Ground-state bootstrap of a soft mode with three components

On the whole of ℝ³, with ħ = 1, H = ½(p_x² + p_y² + p_z²) + V and
  V = 3(x² + y² + z²) + 0.5(x² + y² + z²)² − 0.25(x²y² + x²z² + y²z²) − 0.5xy.
Bound the ground energy E₀ on both sides.

Bounds, including derived ones, are rounded outwards (lower ones down, upper ones up). Widths, growth factors and percentages come from the printed numbers, and keep two significant digits.

Expanded, V = 0.5x⁴ + 0.75x²y² + 0.75x²z² + 0.5y⁴ + 0.75y²z² + 0.5z⁴ + 3x² − 0.5xy + 3y² + 3z². The ground state is invariant under z → −z, (x, y) → (−x, −y) and (x, y) → (y, x). The partial derivatives of V are
  V_x = 2x³ + 1.5xy² + 1.5xz² + 6x − 0.5y
  V_y = 1.5x²y + 2y³ + 1.5yz² − 0.5x + 6y
  V_z = 1.5x²z + 1.5y²z + 2z³ + 6z
Stationarity, ⟨[H, O]⟩ = 0, gives
  O = xp_x: ⟨p_x²⟩ = 2⟨x⁴⟩ + 1.5⟨x²y²⟩ + 1.5⟨x²z²⟩ + 6⟨x²⟩ − 0.5⟨xy⟩
  O = zp_z: ⟨p_z²⟩ = 1.5⟨x²z²⟩ + 1.5⟨y²z²⟩ + 2⟨z⁴⟩ + 6⟨z²⟩
So E₀ = ⟨ε⟩, with ε = 1.5x⁴ + 2.25x²y² + 2.25x²z² + 1.5y⁴ + 2.25y²z² + 1.5z⁴ + 6x² − xy + 6y² + 6z².

Every state has ⟨O†O⟩ ≥ 0, and the ground state also has ⟨O†[H, O]⟩ ≥ 0, as O cannot lower its energy. For O = ∂_x + W, with a polynomial W, these are ⟨P⟩ ≥ 0 and ⟨N⟩ ≥ 0, where
  P = xV_x + W² − W_x, N = ½V_xx − 2WV_x + 0.5|∇W|², and likewise in the other variables.

From below:
  O = ∂_x + 2.6x − 0.1y: P₁ = 2x⁴ + 1.5x²y² + 1.5x²z² + 12.76x² − 1.02xy + 0.01y² − 2.6
  O = ∂_y − 0.1x + 2.6y: P₂ = 1.5x²y² + 2y⁴ + 1.5y²z² + 0.01x² − 1.02xy + 12.76y² − 2.6
  O = ∂_z + 2.6z: P₃ = 1.5x²z² + 1.5y²z² + 2z⁴ + 12.76z² − 2.6
  ε − 0.5P₁ − 0.5P₂ − 0.5P₃ = 0.5x⁴ + 0.75x²y² + 0.75x²z² + 0.5y⁴ + 0.75y²z² + 0.5z⁴ − 0.385x² + 0.02xy − 0.385y² − 0.38z² + 3.9
This equals 3.805 + vᵀGv, where the positive pivots of G's Gaussian elimination show that it is a sum of squares:
  v = (z², y², xy, x², 1), G = [0.5, 0.375, 0, 0.375, −0.19; 0.375, 0.5, 0, 0.34, −0.1925; 0, 0, 0.07, 0, 0.01; 0.375, 0.34, 0, 0.5, −0.1925; −0.19, −0.1925, 0.01, −0.1925, 0.095], pivots ≈ 0.50, 0.22, 0.070, 0.20, 0.0034
Hence E₀ ≥ 3.805.

From above:
  O = ∂_x + 2.8x: N₄ = −11.2x⁴ − 8.4x²y² − 8.4x²z² − 30.6x² + 2.8xy + 0.75y² + 0.75z² + 6.92
  O = ∂_y + 2.8y: N₅ = −8.4x²y² − 11.2y⁴ − 8.4y²z² + 0.75x² + 2.8xy − 30.6y² + 0.75z² + 6.92
  O = ∂_z + 2.8z: N₆ = −8.4x²z² − 8.4y²z² − 11.2z⁴ + 0.75x² + 0.75y² − 30.6z² + 6.92
  −ε − 0.19N₄ − 0.19N₅ − 0.19N₆ = 0.628x⁴ + 0.942x²y² + 0.942x²z² + 0.628y⁴ + 0.942y²z² + 0.628z⁴ − 0.471x² − 0.064xy − 0.471y² − 0.471z² − 3.9444
This equals −4.066 + vᵀGv:
  v = (z², y², xy, x², 1), G = [0.628, 0.471, 0, 0.471, −0.2355; 0.471, 0.628, 0, 0.4, −0.2355; 0, 0, 0.142, 0, −0.032; 0.471, 0.4, 0, 0.628, −0.2355; −0.2355, −0.2355, −0.032, −0.2355, 0.1216], pivots ≈ 0.63, 0.27, 0.14, 0.27, 0.0045
Hence E₀ ≤ 4.066.

Give weight 1 to x, y and z and weight 2 to each momentum. Both conditions, for all O up to a total weight, and stationarity, for products of two such O, form a semidefinite program in the moments. Its least and greatest ⟨H⟩ bound E₀, and its duals are checked exactly. The width between the bounds is relative to the zero-point energy, E₀ − min V ≈ 3.92.

constraints | free moments | lower | upper | width | seconds
⟨V⟩ with position moments only | 9 | −0.0001 | none | — | 0.03
weight 2, without ⟨O†[H, O]⟩ ≥ 0 | 9 | 3.81 | none | — | 0.03
weight 2 (13 operators) | 9 | 3.81 | 4.04 | 0.059 | 0.06
weight 3 (32 operators) | 22 | 3.918249 | 3.9214 | 8.0×10⁻⁴ | 0.2
weight 4 (71 operators) | 43 | 3.91832921 | 3.9183344 | 1.3×10⁻⁶ | 0.5
weight 5 (140 operators) | 81 | 3.91832928 | 3.91832929 | 2.6×10⁻⁹ | 2

Trial states give E₀ ≤ 3.9204 (Hartree product) and E₀ ≤ 3.91832929 (24 oscillator states a variable). The bootstrap's upper bound passes the first at weight 4.

With constraints left out at weight 3, each bound's distance from the opposite end of the best interval, [3.91832928, 3.91832929], grows by the factor in brackets:

restriction | lower | upper
momenta appear in no product | 3.91749 (×10) | 4.04 (×40)
no O above weight 2 mixes variables | 3.9159 (×30) | 3.9245 (×2.0)
⟨O†[H, O]⟩ ≥ 0 only to weight 2, stationarity kept | 3.81 (×1300) | 4.04 (×40)
⟨O†O⟩ only to weight 2 | 3.81 (×1300) | 4.04 (×40)
no O of weight 3 acts on z | 3.883 (×440) | 3.961 (×14)

The same constraints bound other means. The further columns are uncertified.

mean of | certified at weight 3 | a loose optimum at weight 2, without ⟨O†[H, O]⟩ ≥ 0 | Hartree product state
x² | [0.18126, 0.18173] | 0.1900 | 0.18
z² | [0.18100, 0.18147] | 0.19 | 0.18
xy | [0.00557, 0.00598] | 0.0068 | 0 within 10⁻⁴
y²z² | [0.03235, 0.03323] | 0.036 | 0.033
x⁴ | [0.0968, 0.0987] | 0.03611 | 0.097
p_x² | [1.3785, 1.3807] | 1.32 | 1.38

The loose optimum has ⟨x⁴⟩/⟨x²⟩² = 1.00, as if |x| took a single value, while the true ratio is in [2.931, 3.005]. The covariance of x and y is in [0.00557, 0.00598], so they are correlated. A Gaussian with variances 0.18, 0.18 and 0.18 gives E₀ ≤ 3.92204, above the best upper bound by 0.095% of the zero-point energy.